The second G level of four bosons on a centre of charge 18, by projecting the repulsion

Four identical spinless bosons of unit mass and charge −1 move around a fixed charge Z = 18. In the continuum and in atomic units, H = Σᵢ(pᵢ²/2 − 18/rᵢ) + Σᵢ<ⱼ 1/rᵢⱼ. The sector G has L = 4 and even parity, with multiplets at E₁ ≤ E₂ ≤ …. Enclose E₂.

Bounds and ranges are rounded outwards (lower ends down, upper ends up), with levels without repulsion and the blocks' levels rounded down. The shares kept and each step's gap come from the printed numbers.

Without repulsion the orbitals lie at −162/n², and G begins with 1s³5g at −492.48; 1s³6g at −490.5; 1s³7g at −489.307. So E₂ ≥ −490.5. As Z → ∞ the second level becomes 1s³6g. The hydrogenic Slater integrals of 1s³6g, in units of Z, are F⁰ = 5/8 for 1s²; F⁰ = 0.02778, G⁴ = 1.071×10⁻⁷ for 1s6g.

For a projector P on pair functions, Cauchy–Schwarz gives 1/r₁₂ ≥ P(P r₁₂ P)⁻¹P (Bazley). With a single function this replaces ⟨1/r₁₂⟩ by 1/⟨r₁₂⟩. At Z = 18 the six pairs of 1s³6g G are:
pair | number | ⟨1/r₁₂⟩ | ⟨r₁₂⟩ | share kept
1s² S | 3 | F⁰ = 11.25 | 0.1215 | 73%
1s6g G | 3 | F⁰ + G⁴/9 = 0.5000 | 2.446 | 82%
Summed over pairs, that keeps 25.9 of a repulsion of 35.3.

Let P cover all pairs from 1s, 5g–6g, so that a boson outside this set feels no repulsion. Lower all omitted orbitals of each l to the first of them, written for instance ≥7g (Fox). This comparison Hamiltonian splits into blocks. The inner block, with all four in the set, has 63 states, starting at −465.833 and −464.434. The others have infinitely degenerate levels. Here are the lowest few, one for each symmetry of the core, which is named by its largest component:
1s³ S + ≥7g: −461.315 − 162/49 ≥ −464.622
1s² S + ≥2p, ≥4f: −315.772 − 162/4 − 162/16 ≥ −366.397
The first undercuts −464.434, so E₂ ≥ −464.622.

Next we add hydrogenic shells or compact orbitals r^(l+j) exp(−36r), j = 0, 1, …, whose one-boson levels are also replaced by lower bounds. Compact (1,1) means one s and one p in all. At each step E₂ lies above the lesser of the two block columns, and below full CI in the same orbitals, all verified in interval arithmetic. Gaps are relative to 34.341, the best CI energy's rise above −490.5, and times leave out the integrals and the other moves.
step | added | states | inner block's second level | lowest other block | CI | gap | seconds | other moves tried, and their gaps
1 | 1s, 5g–6g | 63 | −464.434 | S + ≥7g at −464.622 | −455.084 | 28% | 0.1 | –
2 | compact (1,1) | 112 | −458.751 | S + ≥7g at −458.939 | −455.396 | 10% | 0.03 | 7g: 27%
3 | compact (2,2,1) | 448 | −457.362 | S + ≥7g at −457.550 | −455.746 | 5.3% | 0.2 | 7g: 9.0%
4 | compact (3,3,2,1) | 2122 | −456.958 | S + ≥7g at −457.146 | −455.854 | 3.8% | 0.5 | 7g: 4.0%
5 | 7g | 3689 | −456.982 | S + ≥8g at −456.371 | −456.127 | 2.5% | 0.6 | compact (5,4,3,2): 3.2%
6 | compact (5,4,3,2) | 11026 | −456.801 | S + ≥8g at −456.191 | −456.156 | 1.9% | 1.1 | 8g: 2.5%
7 | compact (7,6,5,4,3) | 100687 | −456.614 | S + ≥8g at −456.003 | −456.159 | 1.3% | 24 | 8g: 1.8%
Step 5 moves the limiting block's ≥7g to ≥8g, worth 162(1/49 − 1/64) = 0.775, and the bound, now set by the inner block, gains 0.164. Thus −456.614 ≤ E₂ ≤ −456.159, from step 7.

These diagnostics are uncertified, and use unrounded values. The last CI state's repulsion of 33.4 comes mainly from the pair symmetries below. The fourth column is the share that the projection misses in each step's own CI state. The last is how far the second inner level, whichever state that then is, falls if this symmetry's repulsion is dropped.
symmetry | pairs | repulsion | missed at steps 1–7 | fall
S | 3.00 | 32.1 | 27%, 6.7%, 3.3%, 2.4%, 2.4%, 1.9%, 1.3% | 32.5
G | 3.00 | 1.23 | 16%, 16%, 16%, 16%, 2.2%, 2.2%, 2.2% | 1.36
In all 0.44 is missed, 94% of it in S pairs, against a last gap of 0.455. Traces aside, the CI state (in brackets, the inner block's) has 3.000 (3.000) s and 1.000 (1.000) g bosons, and in unscreened orbitals it includes 71% (79%) 1s³6g, 23% (15%) 1s³7g and 5.6% (5.5%) 1s³5g.

The G continuum starts at the lowest S level of three bosons, which a separate calculation puts in [−453.06, −453.05]. So E₂ is bound by 3.09 to 3.57. Step 7's other eigenvalues put E₁ in [−457.985, −457.545]. With the inner block's next level in place of its second, the lower bound on E₃ first clears −456.159 at step 7, with −456.003, which proves E₃ − E₂ ≥ 0.156.

Beyond first order, Δ = E₂ + (109/72)Z² − 1.95833Z lies in [−1.364, −0.908]. Projection and CI at other charges give:
Z = 6 (1s, 5g–11g + 14 compact): E₂ in [−43.833, −43.670], Δ in [−1.083, −0.919]
Z = 10 (1s, 5g–8g + 25 compact): E₂ in [−132.943, −132.731], Δ in [−1.138, −0.925]